First stop band for sound in a laminate of three layers

Longitudinal waves cross an infinite laminate of period 1, obeying −(p u′)′ = λ w u with λ = (2πν)². Its layers have thicknesses d = 0.1, 0.4 and 0.5, moduli p = 10, 1 and 5, and densities w = 2, 8 and 3. Bound the frequencies ν₁ and ν₂ at the edges of the first gap.

Bounds are rounded outwards (lower ones down, upper ones up). Percentages come from the printed numbers, and those after “at least” are rounded down.

The edges are the two lowest antiperiodic eigenvalues λⱼ = 1/xⱼ, and by Hadamard's theorem the period's transfer matrix has (2 + tr T)/4 = Π(1 − λxⱼ). A layer with r = d/p, m = wd and φ² = λrm multiplies (u, pu′) by [[cos φ, r sin φ/φ], [−λm sin φ/φ, cos φ]]. The running product T is a power series with exact rational coefficients, shown here cut short and rounded:

through layer | r | m | T₁₁ | T₁₂ | T₂₁ | T₂₂
1 | 0.01 | 0.2 | 1 − 0.001λ + 1.6667×10⁻⁷λ² | 0.01 − 3.3333×10⁻⁶λ | −0.2λ + 6.6667×10⁻⁵λ² | 1 − 0.001λ + 1.6667×10⁻⁷λ²
2 | 0.4 | 3.2 | 1 − 0.721λ + 0.086000λ² | 0.41 − 0.092137λ | −3.4λ + 0.81393λ² | 1 − 0.673λ + 0.075744λ²
3 | 0.1 | 1.5 | 1 − 1.136λ + 0.230906λ² | 0.51 − 0.19269λ | −4.9λ + 2.1879λ² | 1 − 1.363λ + 0.28074λ²

The full, unrounded product has
(2 + tr T)/4 ≈ 1 − 0.62475 λ + 0.127911 λ² − 0.0104424 λ³ + 0.000456395 λ⁴ − 1.24088×10⁻⁵ λ⁵ + …

The xⱼ are the Green's operator's eigenvalues, all positive, and Newton's identities give its traces sₙ = Σ xⱼⁿ:
s₁ = Σr Σm/4 = 0.51×4.9/4 = 0.62475
s₂ ≈ 0.62475 s₁ − 0.127911 × 2 ≈ 0.134491
s₃ ≈ 0.62475 s₂ − 0.127911 s₁ + 0.0104424 × 3 ≈ 0.0354381
s₄ ≈ 0.62475 s₃ − 0.127911 s₂ + 0.0104424 s₁ − 0.000456395 × 4 ≈ 0.00963538
s₅ ≈ 0.62475 s₄ − 0.127911 s₃ + 0.0104424 s₂ − 0.000456395 s₁ + 1.24088×10⁻⁵ × 5 ≈ 0.00266810

Since x₁ ≤ s₁, ν₁ ≥ 0.201 (Lyapunov, Krein). The ratio sₙ/sₙ₋₁ bounds x₁ from below, being a weighted mean of the xⱼ. Likewise the roots of (s₃ − xs₂)(s₅ − xs₄) = (s₄ − xs₃)² are Ritz values, and bound x₁ and x₂ from below. From these s₂ to s₅, x² − 0.43426x + 0.042782 ≈ 0, so x₁ ≥ 0.28318 and x₂ ≥ 0.151. Each leaves less of s₅ for the other: x₁⁵ + x₂⁵ ≤ s₅, with x₂ ≤ x₁, gives x₁ ≤ 0.30385 and x₂ ≤ 0.243. The exact traces confirm all four. Without rounding, in terms of ν = 1/(2π√x), and ending at other traces, against a true gap of about 0.05048 (uncertified, from the roots of 2 + tr T):

last trace | ν₁ | ν₂ | share of the gap proved
1 | ≥ 0.201 | ≥ 0.284 | none
2 | [0.262, 0.344] | ≥ 0.312 | none
3 | [0.277, 0.311] | ≥ 0.313 | 3.96%
4 | [0.284, 0.305] | [0.316, 0.838] | 21.8%
5 | [0.288, 0.300] | [0.322, 0.410] | 43.6%
6 | [0.2924, 0.2944] | [0.336, 0.352] | 82.4%
7 | [0.29318, 0.29339] | [0.3425, 0.3447] | 97.3%
8 | [0.293264, 0.293283] | [0.34359, 0.34388] | 99.7%
9 | [0.2932716, 0.2932734] | [0.343733, 0.343769] | 99.96%

Nine traces take 28 ms and forbid 0.2932734 < ν < 0.343733, a band 16% as wide as its central frequency. By their upper bounds, the two edges supply at least 47% and 34% of s₁, and 72% and 27% of s₃. The travel time is Σ√(rm) ≈ 0.0447 + 1.13 + 0.387, so Bragg's condition gives ν ≈ 0.320, inside the gap.